Completing the square for H₆⁵⁺ as a twisted trigonal prism

Nuclei 1–3 (charge 1) are at height z = 0.6, 0.9 from the z axis, at azimuths 15°, 135° and 255°; nuclei 4–6 (charge 1) are at height z = −0.6, 0.9 from the z axis, at azimuths −15°, 105° and 225°. They are held fixed. An electron in ℝ³, at distances r₁, …, r₆ from them, has H = −½Δ − 1/r₁ − … − 1/r₆ in atomic units. We bound its ground energy E from below by an inequality that holds point by point.

Bounds are rounded outwards (lower ones down, upper ones up). Gaps, and the percentages of them closed, come from the printed numbers.

For any real vector field F, ‖∇ψ + Fψ‖² ≥ 0 shows that E is at least the infimum of W = V + ½div F − ½|F|², V being H's potential. With unit vectors uᵢ pointing away from the nuclei, div uᵢ = 2/rᵢ. So F = u₁ + u₂ + u₃ + u₄ + u₅ + u₆ cancels V exactly, but reaches |F| = 6 far away and proves only E ≥ −18.

The point group D₃ makes all 6 sites equivalent. The distances are
site | to 1 | to 2 | to 3 | to 4 | to 5 | to 6
1 | 0 | 1.56 | 1.56 | 1.29 | 1.75 | 2.11

Keep those cusps but let F = Σ fᵢuᵢ weaken with tᵢ = rᵢ/(rᵢ + 1.2). Then V + ½div F = Σ [(fᵢ − Zᵢ)/rᵢ + ½uᵢ·∇fᵢ], Zᵢ being the charges. Tuning the coefficients, and then searching among round ones nearby, gives
f₁ = 1 − 1.6t₁ − 3t₁² + 1.4t₁t₂ + 1.2t₁t₃ + 1.8t₁t₄ + 0.7t₁t₅ − 1.1t₁t₆,
and the others by symmetry. Far away every t is 1, so Σ fᵢ = 6×0.4 = 2.4 and W = −2.88. At some nearer points, in floating point, with W from the two rounded columns before it:
point | all tᵢ | all fᵢ | V + ½div F | ½F² | W
centroid | 0.47 0.47 0.47 0.47 0.47 0.47 | 0.47 0.47 0.47 0.47 0.47 0.47 | −4.327 | 0.000 | −4.327
midway 1–4 | 0.35 0.59 0.56 0.35 0.56 0.59 | 0.73 0.33 0.22 0.73 0.22 0.33 | −3.731 | 0.396 | −4.127
midway 1–2 | 0.39 0.39 0.53 0.57 0.52 0.60 | 0.66 0.67 0.33 0.33 0.34 0.30 | −3.786 | 0.433 | −4.219
midway 1–5 | 0.42 0.49 0.58 0.49 0.42 0.58 | 0.60 0.46 0.28 0.46 0.60 0.28 | −3.919 | 0.359 | −4.278
midway 1–6 | 0.47 0.52 0.45 0.45 0.52 0.47 | 0.48 0.38 0.52 0.52 0.38 0.48 | −4.283 | 0.026 | −4.309
At a nucleus W stays finite, but can depend on the direction of approach: −3.48 ± 0.28 at 1. The lowest value that a search finds is −4.327, at the distances 1.1, 1.1, 1.1, 1.1, 1.1, 1.1 from the nuclei. Points prove nothing between them, so interval arithmetic covers space, up to symmetry, with about 100000 boxes, and proves W ≥ −4.33 in all of them and beyond. Hence E ≥ −4.33.

W is concave in the coefficients, so tuning them is a convex problem. The proved floors below come from unrounded coefficients, tuned with a penalty on their size and a margin far away to spare boxes; the last column is the optimum without those, on sample points and uncertified. If ten million boxes give no proof, the penalty is raised, and the table counts only the last try. Gaps are measured from the top of −4.1905 ≤ E ≤ −4.1891, which 16 Sturmian shells give in 2.7 s.
terms in fᵢ | coefficients | E ≥ | gap/(−E) | boxes | time | optimum
tᵢ | 1 | −6.23 | 49% | 1000 | 0.3 s | −6.20
up to tᵢ² | 2 | −5.98 | 43% | 2000 | 0.1 s | −5.91
up to tᵢ⁴ | 4 | −4.63 | 11% | 50000 | 0.3 s | −4.62
up to tᵢ², tᵢtⱼ | 7 | −4.31 | 2.9% | 100000 | 1.1 s | −4.30
up to tᵢ³, tᵢtⱼ | 8 | −4.238 | 1.2% | 1000000 | 6.1 s | −4.237
up to tᵢ⁴, tᵢtⱼ, tᵢ²tⱼ, tᵢtⱼ² | 19 | −4.207 | 0.43% | 5000000 | 22 s | −4.206

From the optimum −5.91, two more powers of tᵢ close 75% of the gap, and the products tᵢtⱼ instead close 94%. In the second row, 94% of the optimum's Lagrange multipliers sit within 0.06 of {1–6}, where W swings over −4.79 ± 1.12 with the direction. With the products that swing is ± 0.31. Leaving out one product and its symmetric partners lowers the optimum −4.30 to −4.43 for t₁t₂ (1.56 apart), −4.37 for t₁t₄ (1.29 apart) and −4.34 for t₁t₆ (2.11 apart), but widens the fourth row's optimal gap by under a fifth for t₁t₅ (1.75 apart).